How much do the electrons of Ac²³⁺ repel?

The actinium ion Ac²³⁺ has 66 electrons and a fixed nucleus, with H = Σᵢ(−½∇ᵢ² − 89/rᵢ) + W (continuum, nonrelativistic, atomic units), where W sums 1/rᵢⱼ over 2145 pairs. Bound ⟨W⟩ and ⟨Σ1/rᵢ⟩ in an exact ground state, of energy E.

Bounds are rounded outwards (lower ones down, upper ones up). The gap and percentages come from the printed numbers.

The Hartree–Fock determinant [Kr] 4d¹⁰ 4f¹⁴ 5s² 5p⁴ ³P gives E ≤ −23521. So for any number t, a lower bound L on H + tW gives, in the ground state, t⟨W⟩ ≥ L − E ≥ L + 23521. Smearing the 66 electrons to Gaussians of width s lowers their repulsion, and their difference from a screening charge (charges q shaped like exp(−r²/a²)) has a positive Coulomb energy. Dropping that square gives Onsager's inequality W ≥ Σᵢu(rᵢ) − D, with u(r) = maxₛ[Σq erf(r/√(a² + s²))/r − 1/(√(2π)s)] and D = ΣΣqq′/√(π(a² + a′²)). That leaves independent electrons, whose lowest levels we add up. At t = 0, (q, a) = (2.4, 0.019), (9, 0.062), (19.8, 0.16), (34.1, 0.38) gives D ≤ 7710.82 (the unrounded sum of self-energies near 121, 521, 978, 1221 and cross terms near 376, 333, 243, 1172, 899, 1848). At a few radii, with one term for each Gaussian and the smeared electron's self-energy last, adding the terms as rounded:

r | best s | u(r) | screened charge 89 − ru
0.01 | 0.012 | 113 + 159 + 139 + 101 − 33 = 479 | 84.2
0.03 | 0.017 | 72 + 147 + 137 + 101 − 23 = 434 | 76.0
0.1 | 0.037 | 24.0 + 85.5 + 120.9 + 98.5 − 10.8 = 318.1 | 57.2
0.3 | 0.087 | 8.0 + 30.0 + 64.7 + 82.2 − 4.6 = 180.3 | 34.9
1 | 0.37 | 2.40 + 9.00 + 19.79 + 33.84 − 1.08 = 63.95 | 25.1

Lower bounds on the filled levels of −½∇² − 89/r + u are 1s² −3496.71, 2s² −624.39, 2p⁶ −606.06, 3s² −172.45, 3p⁶ −163.15, 3d¹⁰ −145.25, 4s² −58.35, 4p⁶ −54.00, 4d¹⁰ −45.75, 4f¹⁴ −34.30, 5s² −26.65, 5p⁴ −24.82, so E ≥ −16185.84 − 7710.82 ≥ −23897. That gap, 376 or 1.6% of the upper bound's size, gets divided by t, so t can't be small, while a large t distorts the atom.

The ground state's kinetic energy is |E| (virial theorem), so rescaling it gives the sharper 2|E| − t⟨W⟩ ≤ 2√(|E||L|). As |E| − √(|E||L|) grows with |E| here, 23521 may stand for |E|. The table shows both versions.

t | L | ⟨W⟩, plain | ⟨W⟩, rescaled
−1 | −32635 | ≤ 9114 | ≤ 8370
−0.95 | −32129 | ≤ 9062 | ≤ 8357
−0.7 | −29705 | ≤ 8835 | ≤ 8320
−0.5 | −27895 | ≤ 8748 | ≤ 8376
−0.3 | −26203 | ≤ 8940 | ≤ 8699
−0.2 | −25403 | ≤ 9410 | ≤ 9229
−0.1 | −24634 | ≤ 11130 | ≤ 11002
0.1 | −23194 | ≥ 3270 | ≥ 3281
0.2 | −22526 | ≥ 4975 | ≥ 5028
0.3 | −21897 | ≥ 5413 | ≥ 5510
0.5 | −20798 | ≥ 5446 | ≥ 5613
0.7 | −19922 | ≥ 5141 | ≥ 5354
1 | −18843 | ≥ 4678 | ≥ 4937

At t = −0.7, with u and D multiplied by 0.3, (q, a) = (2.5, 0.019), (9.4, 0.06), (24.8, 0.15), (28.9, 0.28) gives 0.3D ≤ 2989.12 (the unrounded sum of self-energies near 39.4, 176, 491, 357 and cross terms near 126, 139, 87.1, 488, 321, 764) and, per electron, the lower bounds 1s² −3798.17, 2s² −860.76, 2p⁶ −854.30, 3s² −345.04, 3p⁶ −341.30, 3d¹⁰ −334.23, 4s² −180.26, 4p⁶ −178.14, 4d¹⁰ −174.15, 4f¹⁴ −168.69, 5s² −110.60, 5p⁴ −109.41, so H + tW ≥ −26715.20 − 2989.12 ≥ −29705. Hence ⟨W⟩ ≤ 2(23521 − √(23521 × 29705))/(−0.7) ≤ 8320.

At t = 0.5, with u and D multiplied by 1.5, (q, a) = (4.4, 0.027), (16.2, 0.1), (26.8, 0.34), (13.7, 1.2) gives 1.5D ≤ 8075.93 (the unrounded sum of self-energies near 429, 1570, 1264, 93.6 and cross terms near 1165, 585, 85.0, 2073, 312, 498) and, per electron, the lower bounds 1s² −3363.21, 2s² −530.16, 2p⁶ −504.43, 3s² −115.11, 3p⁶ −103.46, 3d¹⁰ −81.22, 4s² −21.57, 4p⁶ −17.09, 4d¹⁰ −9.06, 5s² −1.98, 5p⁶ −0.74, 12 at the edge of the continuum −0.01, so H + tW ≥ −12721.30 − 8075.93 ≥ −20798. Hence ⟨W⟩ ≥ 2(23521 − √(23521 × 20798))/0.5 ≥ 5613.

So 5613 ≤ ⟨W⟩ ≤ 8320, around the determinant's 7447. The width is 36% of that value and 7.2 times the energy gap, and rescaling removed 18% of the plain interval. The virial theorem also gives 89⟨Σ1/rᵢ⟩ = ⟨W⟩ + 2|E|, so ⟨Σ1/rᵢ⟩ is between (5613 + 47042)/89 ≥ 591 and (8320 + 47794)/89 ≤ 631. The determinant has 2 × 88.4 + 2 × 21.0 + 6 × 21.0 + 2 × 8.2 + 6 × 8.2 + 10 × 8.1 + 2 × 3.7 + 6 × 3.6 + 10 × 3.5 + 14 × 3.3 + 2 × 1.8 + 4 × 1.8 ≈ 612, subshell by subshell. The ratio of repulsion to nuclear attraction, ⟨W⟩/(⟨W⟩ + 2|E|), lies between 0.105 and 0.151.